When does the tail 1/r⁶ − 1/r¹² outside a hard core first bind in the s wave? Pointwise and averaged bounds

Take H = −∇² − g v(r) (ħ = 1, mass ½) in the continuum in three dimensions, with v(r) = 1/r⁶ − 1/r¹² outside a hard core at r = 1, where the wavefunction vanishes. Bound states with ℓ = 0 appear at g = g₁, g₂, …. Write the radial function at zero energy as f/r, and bound g₁ by iterating from f₀ = 1. Compare the start 1 − 1/r⁴, and the case of ℓ = 1.

Bounds are rounded outwards (lower ones down, upper ones up), and Temple's parameter ρ is rounded down. Errors and gaps come from the printed numbers.

Let h = Gf be the bounded solution of −h″ = v f with h(1) = 0. G has a positive kernel and eigenvalues 1/gⱼ, so g₁ lies between the extremes of f/Gf for any positive f (Collatz–Wielandt). Put fₙ₊₁ = Gfₙ.

v f₀ = 1/r⁶ − 1/r¹²
f₁ = 9/220 − 1/(20r⁴) + 1/(110r¹⁰)
f₀/f₁ has its minimum 1/(9/220) = 220/9 ≈ 24.444 at r = ∞, and diverges at r = 1. Indeed f₀ − (220/9)f₁ = z⁴(11 − 2z⁶)/9 ≥ 0, with z = 1/r.
v f₁ = 9/(220r⁶) − 1/(20r¹⁰) − 9/(220r¹²) + 13/(220r¹⁶) − 1/(110r²²)
f₂ = 1511/1219680 − 9/(4400r⁴) + 1/(1440r⁸) + 9/(24200r¹⁰) − 13/(46200r¹⁴) + 1/(46200r²⁰)
f₁/f₂ has its minimum (9/220)/(1511/1219680) = 49896/1511 ≈ 33.022 at r = ∞, and has its maximum, from the slopes, (6/55)/(92/38115) = 2079/46 ≈ 45.196 at r = 1. Indeed f₁ − (49896/1511)f₂ = z⁴(1 − z²)(2651 + 2651z² − 814z⁴ − 1296z⁶ − 1296z⁸ + 108z¹⁰ + 108z¹² + 108z¹⁴)/151100 ≥ 0, with z = 1/r. Then f₃ and f₄ are found in the same way, but not written out.

G is symmetric, so aᵢ₊ⱼ = ∫₁^∞ v fᵢ fⱼ dr depends only on i + j, and each aₖ/aₖ₊₁ is a Rayleigh quotient above g₁.
a₀ = 1/5 − 1/11 = 6/55 ≈ 0.1090909
a₁ = 9/1100 − 1/180 − 9/2420 + 13/3300 − 1/2310 = 92/38115 ≈ 0.002413748, a₀/a₁ = 2079/46 ≈ 45.19565
a₂ ≈ 0.000064804286, a₁/a₂ = 242152625/6501312 ≈ 37.24673
a₃ ≈ 1.7831998×10⁻⁶, a₂/a₃ ≈ 36.34157
a₄ ≈ 4.9278049×10⁻⁸, a₃/a₄ ≈ 36.18649

Temple's inequality needs a number ρ ≤ g₂. Here Tr G = ∫₁^∞ r v (1 − 1/r) dr = 9/220 ≈ 0.040909, so g₁ ≤ a₁/a₂ ≤ 37.25 gives g₂ ≥ 1/(9/220 − 1/37.25) ≥ 71.1. With ρ = 71.1, g₁ ≥ (ρaₖ₊₁ − aₖ)/(ρaₖ₊₂ − aₖ₊₁) if the numerator is positive, and k = 0 gives about 0.0625266/0.00219384. The row for fₙ gives the extremes of fₙ₋₁/fₙ, and then Temple's lower and Rayleigh's upper bound from the unrounded moments up to a₂ₙ, each pair with its relative gap.

iterate | least ratio | greatest | gap/g₁ | Temple | Rayleigh | gap/g₁
f₁ | 24.4 | none | open | 28.5 | 37.3 | 24%
f₂ | 33.0 | 45.2 | 34% | 36.02 | 36.187 | 0.46%
f₃ | 35.41 | 37.3 | 5.2% | 36.1453 | 36.1513 | 0.017%
f₄ | 35.99 | 36.35 | 1.0% | 36.14967 | 36.149914 | 0.00067%

A validated node count gives 36.1498555 < g₁ < 36.1498556, and g₂ ≈ 180.2. Measured from the middle of that interval, the last step divided the least ratio's error by 4.6 and Rayleigh's by 25. Knowing g₂ ≥ 180 would raise Temple's bound at f₂ to 36.1474, and cut its error from 0.36% to 0.0068%.

Starting instead from f₀ = 1 − 1/r⁴:
v f₀ = 1/r⁶ − 1/r¹⁰ − 1/r¹² + 1/r¹⁶
f₁ = 881/27720 − 1/(20r⁴) + 1/(72r⁸) + 1/(110r¹⁰) − 1/(210r¹⁴)
f₀/f₁ has its minimum 1/(881/27720) = 27720/881 ≈ 31.464 at r = ∞, and has its maximum, from the slopes, 4/(32/495) = 495/8 = 61.875 at r = 1. Indeed f₀ − (27720/881)f₁ = z⁴(1 − z²)(505 + 505z² + 120z⁴ − 132z⁶ − 132z⁸)/881 ≥ 0, with z = 1/r. Then f₂ is found in the same way, but not written out.
a₀ = 1/5 − 2/9 − 1/11 + 1/13 + 2/15 − 1/19 = 1088/24453 ≈ 0.04449352
a₁ ≈ 0.0012122197, a₀/a₁ ≈ 36.70417
a₂ ≈ 0.000033440031, a₁/a₂ ≈ 36.25056
So a₁/a₂ gives g₁ ≤ 36.26, an error of 0.30% instead of 3.2%, and f₁/f₂ lies between 35.0 and 38.2, a gap of 8.9% instead of 34%.

For ℓ = 1, the radial function is f/r², −h″ + 2h′/r = v f with h(1) = 0, and aᵢ₊ⱼ = ∫₁^∞ v fᵢ fⱼ dr/r². From f₀ = 1:
v f₀ = 1/r⁶ − 1/r¹²
f₁ = 51/1820 − 1/(28r⁴) + 1/(130r¹⁰)
f₀/f₁ has its minimum 1/(51/1820) = 1820/51 ≈ 35.686 at r = ∞, and diverges at r = 1. Indeed f₀ − (1820/51)f₁ = z⁴(65 − 14z⁶)/51 ≥ 0, with z = 1/r. Then f₂ is found in the same way, but not written out.
a₀ = 1/7 − 1/13 = 6/91 ≈ 0.06593407
a₁ = 51/12740 − 1/308 − 51/23660 + 79/30940 − 1/2990 = 29196/35616581 ≈ 0.0008197306, a₀/a₁ = 391391/4866 ≈ 80.43383
a₂ = 3392/259981995 ≈ 0.00001304706, a₁/a₂ = 9963135/158576 ≈ 62.82877
a₃ ≈ 2.1594295×10⁻⁷, a₂/a₃ ≈ 60.41900
a₄ ≈ 3.6046456×10⁻⁹, a₃/a₄ ≈ 59.90685
Tr G = 51/1820 ≈ 0.028022 and g₁ ≤ a₁/a₂ ≤ 62.83 allow ρ = 82.6. Temple's quotient at f₂ is about (4.78983×10⁻⁶)/(8.18008×10⁻⁸), so the moments give 58.5 ≤ g₁ ≤ 59.91, while f₁/f₂ lies between 51.4 and 80.5. These gaps are 2.4% and 49% of the node count's g₁ ≈ 59.74.